Five protons and five neutrons in the 0g9/2 shell with a schematic force: bounds on the lowest I = 0, T = 0 level

Five protons and five neutrons occupy one j = 9/2 orbit, a finite basis of 20 states. In MeV,
H = 2 n₀ − n₁ − 2 n₃ − n₄ + 3 n₅ + n₇ + 3 n₈ + 3 n₉,
where n_J counts the pairs of angular momentum J = 0, …, 9 (isospin 1 for even J, 0 for odd). Bound E, the lowest of the two levels with total spin I = 0 and isospin T = 0.

Bounds are rounded outwards (lower ones down, upper ones up), and the certificate's collected terms down. Gaps and percentages come from the printed numbers.

⟨H⟩ depends only on the mean n_J ≥ 0, so minimizing it under any conditions that every state obeys bounds E from below. There are 10·9/2 = 45 pairs, so E ≥ 45·(−2) = −90. Written as a sum over pairs, T² fixes Y = n₀ + n₂ + n₄ + n₆ + n₈ at T(T + 1)/2 + 3·10·8/8 = 30. Likewise I² fixes X = 2 n₁ + 6 n₂ + 12 n₃ + 20 n₄ + 30 n₅ + 42 n₆ + 56 n₇ + 72 n₈ + 90 n₉ at I(I + 1) + 10·8·j(j + 1) = 1980. These sum rules give 4.61, at n₃ = 105/13, n₆ = 30 and n₉ = 90/13.

The square of the rank-k multipole operator (k = 2, …, 9) can't be negative. Recoupled into pairs, it is G_k = 10 + 2 Σ R_k(J) n_J ≥ 0, with R_k(J) = −10(−1)^J{9/2 9/2 J; 9/2 9/2 k} (a 6j symbol). The isovector one (k ≥ 1) is G′_k = 30 + 2 (Σ_(J even) − 3 Σ_(J odd)) R_k(J) n_J ≥ 0. The SO(5) quasi-spin Casimir gives n₀ = [(10 − v)(16 − v)/4 + t(t + 1)]/10 at seniority v and reduced isospin t. State counting allows (v, t) = (8, 1), so n₀ = 3/5.

Of these 19 inequalities the minimum violates six. Each step imposes the violated one that raises the bound most. Only the closest runners-up are named, and bounds come from the unrounded minima.
1. G₇ = 10 − (43758 n₀ − 5746 n₁ − 21216 n₂ + 11424 n₃ + 11288 n₄ − 19176 n₅ + 12597 n₆ − 4603 n₇ + 927 n₈ − 81 n₉)/21879 is −11.5 there. Imposing G₇ ≥ 0 gives E ≥ 13.81, at n₂ ≈ 2.851, n₃ ≈ 0.3947, n₆ ≈ 27.149 and n₇ ≈ 14.605. In its place, G₆ (which was −18) would give 8.98, n₀ ≥ 3/5 would give 7.43 and G₂ (which was −5.9) would give 6.79.
2. G₂ = 10 + (66 n₀ + 58 n₁ + 43 n₂ + 23 n₃ + n₄ − 19 n₅ − 32 n₆ − 32 n₇ − 12 n₈ + 36 n₉)/33 is −26.5 there. Imposing G₂ ≥ 0 gives E ≥ 17.89, at n₂ ≈ 5.45, n₃ ≈ 3.84, n₆ ≈ 24.55, n₇ ≈ 3.95 and n₉ ≈ 7.21. In its place, n₀ ≥ 3/5 would give 17.63, G′₆ (which was −21) would give 16.76 and G′₅ (which was −14) would give 16.18.
3. Imposing n₀ ≥ 3/5 gives E ≥ 21.15, at n₀ = 3/5, n₂ ≈ 5.552, n₃ ≈ 2.970, n₆ ≈ 23.848, n₇ ≈ 5.097 and n₉ ≈ 6.933. In its place, G′₁ (which was −8.1) would give 18.78.
4. G′₁ = 30 − (198 n₀ − 570 n₁ + 174 n₂ − 450 n₃ + 118 n₄ − 234 n₅ + 30 n₆ + 78 n₇ − 90 n₈ + 486 n₉)/99 is −12.7 there. Imposing G′₁ ≥ 0 gives E ≥ 22.55, at n₀ = 3/5, n₂ ≈ 5.154, n₃ ≈ 3.980, n₆ ≈ 22.097, n₇ ≈ 5.097, n₈ ≈ 2.149 and n₉ ≈ 5.923. In its place, G₆ (which was −13) would give 21.25.
5. G₆ = 10 + (858 n₀ + 130 n₁ − 416 n₂ − 160 n₃ + 328 n₄ + 104 n₅ − 365 n₆ + 247 n₇ − 75 n₈ + 9 n₉)/429 is −11.4 there. Imposing G₆ ≥ 0 gives E ≥ 24.02, at n₀ = 3/5, n₂ ≈ 3.718, n₃ ≈ 3.218, n₄ ≈ 5.269, n₆ ≈ 16.123, n₇ ≈ 6.845, n₈ ≈ 4.290 and n₉ ≈ 4.937. In its place, G′₅ (which was −0.28) would give 22.56.
6. G′₅ = 30 − (858 n₀ − 1014 n₁ − 247 n₂ + 1161 n₃ − 17 n₄ − 1017 n₅ + 104 n₆ + 1128 n₇ + 204 n₈ + 108 n₉)/429 is −2.75 there. Imposing G′₅ ≥ 0 gives E ≥ 24.12, at n₀ = 3/5, n₁ ≈ 0.5185, n₂ ≈ 3.547, n₃ ≈ 2.654, n₄ ≈ 5.163, n₆ ≈ 16.683, n₇ ≈ 6.798, n₈ ≈ 4.007 and n₉ ≈ 5.030.
Now all 19 hold. For a certificate, subtract the conditions with rounded multipliers, collect terms, and give all 45 pairs the lowest coefficient:
H ≥ H − 1.282 G₇ − 0.2281 G₂ − 5.755 (n₀ − 3/5) − 0.1072 G′₁ − 0.1366 G₆ − 0.03639 G′₅ − 0.9803 (Y − 30) − 0.06547 (X − 1980)
≥ 141.7179 − 2.6136 n₀ − 2.6132 n₁ − 2.6136 n₂ − 2.6131 n₃ − 2.6134 n₄ − 0.3292 n₅ − 2.6133 n₆ − 2.6134 n₇ − 2.6132 n₈ − 2.6134 n₉
≥ 141.7179 − 45·2.6136 ≥ 24.10. The unrounded certificate, which isn't printed, proves the stronger 24.12.
Leaving out one group at a time, the linear program falls to 16.73 without the odd-rank G_k, to 20.66 without seniority, to 21.25 without the G′_k and to 22.22 without the even-rank G_k.

Trial states in this sector bound E from above. One of greatest G₂, with n_J ≈ 0.60, 0.79, 5.13, 1.78, 6.91, 3.59, 8.11, 3.60, 9.25, 5.25, gives E ≤ 47.80. The best I = 0, T = 0 vector in 3,656 determinants (7 s), with n_J ≈ 0.60, 0.92, 3.94, 2.40, 6.69, 3.42, 8.35, 4.55, 10.42, 3.71, gives E ≤ 45.98. The best vector's excess of 21.88 MeV over 24.10 comes from the certificate's terms (multiplier times value in the unrounded state), led by 1.282·6.87 for G₇ (40%), 2.2844·3.42 for n₅ (36%), 0.1072·23.4 for G′₁ (11%), 0.2281·5.60 for G₂ (6%) and 0.1366·6.48 for G₆ (4%).

For O of the form a†a†a† (T1) or a†a†a (T2), the three-body terms of O†O + OO† ≥ 0 cancel, which leaves 49 matrix conditions on the n_J, of size ≤ 10. Step 6 violates 23, above all T2 at rank 9/2 and isospin 1/2. That one implies −16 n₀ + 74 n₁ + 37 n₂ − 27 n₃ − 3 n₄ + 101 n₅ − 17 n₆ − 11 n₇ + 12 n₈ − 9 n₉ ≥ 0, where step 6 has −283, and this cut alone gives 27.31. With all 49, a minimum (uncertified) has n_J ≈ 0.60, 1.30, 3.21, 1.64, 6.16, 1.76, 13.87, 5.59, 6.17, 4.70.
conditions | E ≥ | gap | time
sum rules | 4.61 | 563% | <1 ms
linear program | 24.12 | 297% | 3 ms
+ T1 | 30.71 | 208% | 30 ms
+ T2 | 33.93 | 164% | 50 ms
Gaps to the upper bound are shares of the 7.35 MeV of binding below 53.33, the mean energy of all T = 0 states. So 33.93 ≤ E ≤ 45.98 MeV, with the lower bound from the T2 row, whose own certificate isn't printed.

Adding ⟨H⟩ ≤ 45.98 and extremizing each n_J encloses its mean in the true lowest state.
J | linear program | + T1, T2
0 | 0.60 to 0.60 | 0.60 to 0.60
1 | 0.00 to 5.30 | 0.05 to 3.57
2 | 0.00 to 9.89 | 1.19 to 7.71
3 | 0.00 to 8.28 | 0.62 to 5.55
4 | 1.66 to 15.35 | 3.92 to 11.93
5 | 0.00 to 7.13 | 0.86 to 5.37
6 | 1.44 to 19.38 | 5.06 to 14.93
7 | 0.00 to 11.66 | 1.54 to 8.24
8 | 2.61 to 16.53 | 5.17 to 14.31
9 | 0.07 to 8.24 | 1.18 to 6.84